Sharing out the kinetic energy in H₆⁵⁺ as a piece of the body-centred cubic lattice

Nuclei 1–6, each of charge 1, are fixed at (0,2,1), (1,1,0), (1,1,2), (2,0,1), (3,1,0) and (4,2,1), in units of 1/√3. An electron in ℝ³, at distances r₁, …, r₆ from them, has H = −½Δ − 1/r₁ − … − 1/r₆ in atomic units. How well do fragments of fewer than 6 nuclei bound its ground energy E from below?

Bounds are rounded outwards (lower ones down, upper ones up). Gaps, and the percentages of them closed, come from the printed bounds.

The point group is C₁, and no two sites are equivalent. The distances are
site | to 1 | to 2 | to 3 | to 4 | to 5 | to 6
1 | 0 | 1 | 1 | 1.63 | 1.91 | 2.31
2 | 1 | 0 | 1.15 | 1 | 1.15 | 1.91
3 | 1 | 1.15 | 0 | 1 | 1.63 | 1.91
4 | 1.63 | 1 | 1 | 0 | 1 | 1.63
5 | 1.91 | 1.15 | 1.63 | 1 | 0 | 1
6 | 2.31 | 1.91 | 1.91 | 1.63 | 1 | 0

If H is an average of Hamiltonians with charges on fewer sites, E is at least the average of their ground energies, since H's ground state is a trial state for each of these fragments. Single atoms do best with charge 6 each and the weights 1/6, 1/6, 1/6, 1/6, 1/6 and 1/6, which gives E ≥ −18. For more sites, a search with linear programs picks weights, and charges in steps of 0.5. Beyond pairs it skips some sets of sites, favouring the most spread out. Pairs are certified in spheroidal coordinates, larger fragments by Birman–Schwinger.

With nearest-neighbour pairs:
−½Δ − 3/r₁ − 3/r₃ (sites 1 apart) ≥ −8.199, weight 1/3
−½Δ − 3/r₂ − 3/r₄ (sites 1 apart) ≥ −8.199, weight 1/3
−½Δ − 3/r₅ − 3/r₆ (sites 1 apart) ≥ −8.199, weight 1/3
The charges add up: (1/3)(3) = 1 on {1}; (1/3)(3) = 1 on {2}; (1/3)(3) = 1 on {3}; (1/3)(3) = 1 on {4}; (1/3)(3) = 1 on {5}; (1/3)(3) = 1 on {6}. So E ≥ −(1/3)(8.199) − (1/3)(8.199) − (1/3)(8.199) ≥ −8.199.

With all pairs:
−½Δ − 3/r₁ − 3/r₄ (sites 1.63 apart) ≥ −6.573, weight 1/3
−½Δ − 3/r₂ − 3/r₆ (sites 1.91 apart) ≥ −6.197, weight 1/3
−½Δ − 3/r₃ − 3/r₅ (sites 1.63 apart) ≥ −6.573, weight 1/3
The charges add up: (1/3)(3) = 1 on {1}; (1/3)(3) = 1 on {2}; (1/3)(3) = 1 on {3}; (1/3)(3) = 1 on {4}; (1/3)(3) = 1 on {5}; (1/3)(3) = 1 on {6}. So E ≥ −(1/3)(6.573) − (1/3)(6.197) − (1/3)(6.573) ≥ −6.448.

With triples:
−½Δ − 0.5/r₁ − 2/r₃ − 2/r₅ (sites 1, 1.91, 1.63 apart) ≥ −3.908, weight 1/8
−½Δ − 2.5/r₁ − 2/r₄ − 2/r₅ (sites 1.63, 1.91, 1 apart) ≥ −5.999, weight 3/8
−½Δ − 2/r₂ − 2/r₃ − 2/r₆ (sites 1.15, 1.91, 1.91 apart) ≥ −5.243, weight 3/8
−½Δ − 2/r₂ − 2/r₄ − 2/r₆ (sites 1, 1.91, 1.63 apart) ≥ −5.622, weight 1/8
The charges add up: (1/8)(0.5) + (3/8)(2.5) = 1 on {1}; (3/8)(2) + (1/8)(2) = 1 on {2}; (1/8)(2) + (3/8)(2) = 1 on {3}; (3/8)(2) + (1/8)(2) = 1 on {4}; (1/8)(2) + (3/8)(2) = 1 on {5}; (3/8)(2) + (1/8)(2) = 1 on {6}. So E ≥ −(1/8)(3.908) − (3/8)(5.999) − (3/8)(5.243) − (1/8)(5.622) ≥ −5.407.

With quadruples:
−½Δ − 1.5/r₁ − 2/r₂ − 2/r₄ − 2/r₆ (sites 1, 1.63, 2.31, 1, 1.91, 1.63 apart) ≥ −6.878, weight 1/2
−½Δ − 0.5/r₁ − 2/r₃ − 2/r₅ (sites 1, 1.91, 1.63 apart) ≥ −3.908, weight 1/2
The charges add up: (1/2)(1.5) + (1/2)(0.5) = 1 on {1}; (1/2)(2) = 1 on {2}; (1/2)(2) = 1 on {3}; (1/2)(2) = 1 on {4}; (1/2)(2) = 1 on {5}; (1/2)(2) = 1 on {6}. So E ≥ −(1/2)(6.878) − (1/2)(3.908) ≥ −5.393.

All 6 nuclei together, with 8 Sturmian shells each, give −4.8950 ≤ E ≤ −4.8855 in 1.6 s. Gaps are measured from −4.8855.
fragments | site sets tried | lower | gap/(−E) | previous gap closed | added time
atoms | 6 | −18 | 268% | – | –
nearest-neighbour pairs | 6 | −8.199 | 68% | 75% | 70 ms
all pairs | 15 | −6.448 | 32% | 53% | 0.2 s
triples | 9 | −5.407 | 11% | 67% | 13 s
quadruples | 6 | −5.393 | 10% | 3% | 18 s

By weight, the chosen pairs are 1.72 apart, against 1.42 over all 15 pairs. Searching again without one pair takes −6.448 to −6.809 for {1,4}, −6.809 for {2,6} and −6.809 for {3,5}. The pair bound lets each fragment choose its own state, with these uncertified moments:
state | ⟨−½Δ⟩ | ⟨1/r⟩ at 1 | ⟨1/r⟩ at 2 | ⟨1/r⟩ at 3 | ⟨1/r⟩ at 4 | ⟨1/r⟩ at 5 | ⟨1/r⟩ at 6
{1,4}, charges 3, 3 | 3.96 | 1.76 | – | – | 1.76 | – | –
{2,6}, charges 3, 3 | 4.09 | – | 1.71 | – | – | – | 1.71
{3,5}, charges 3, 3 | 3.96 | – | – | 1.76 | – | 1.76 | –
all 6 | 1.4 | 0.900 | 1.28 | 1.12 | 1.27 | 1.05 | 0.678
On average they pay 4.00 of kinetic energy for 10.4 of attraction, where the real state pays 1.4 for 6.3.

The nuclei repel by at least 11.56, so the −8.199 from nearest-neighbour pairs, unlike the atoms' bound, puts this geometry above −0.5, the energy of hydrogen and 5 distant bare nuclei.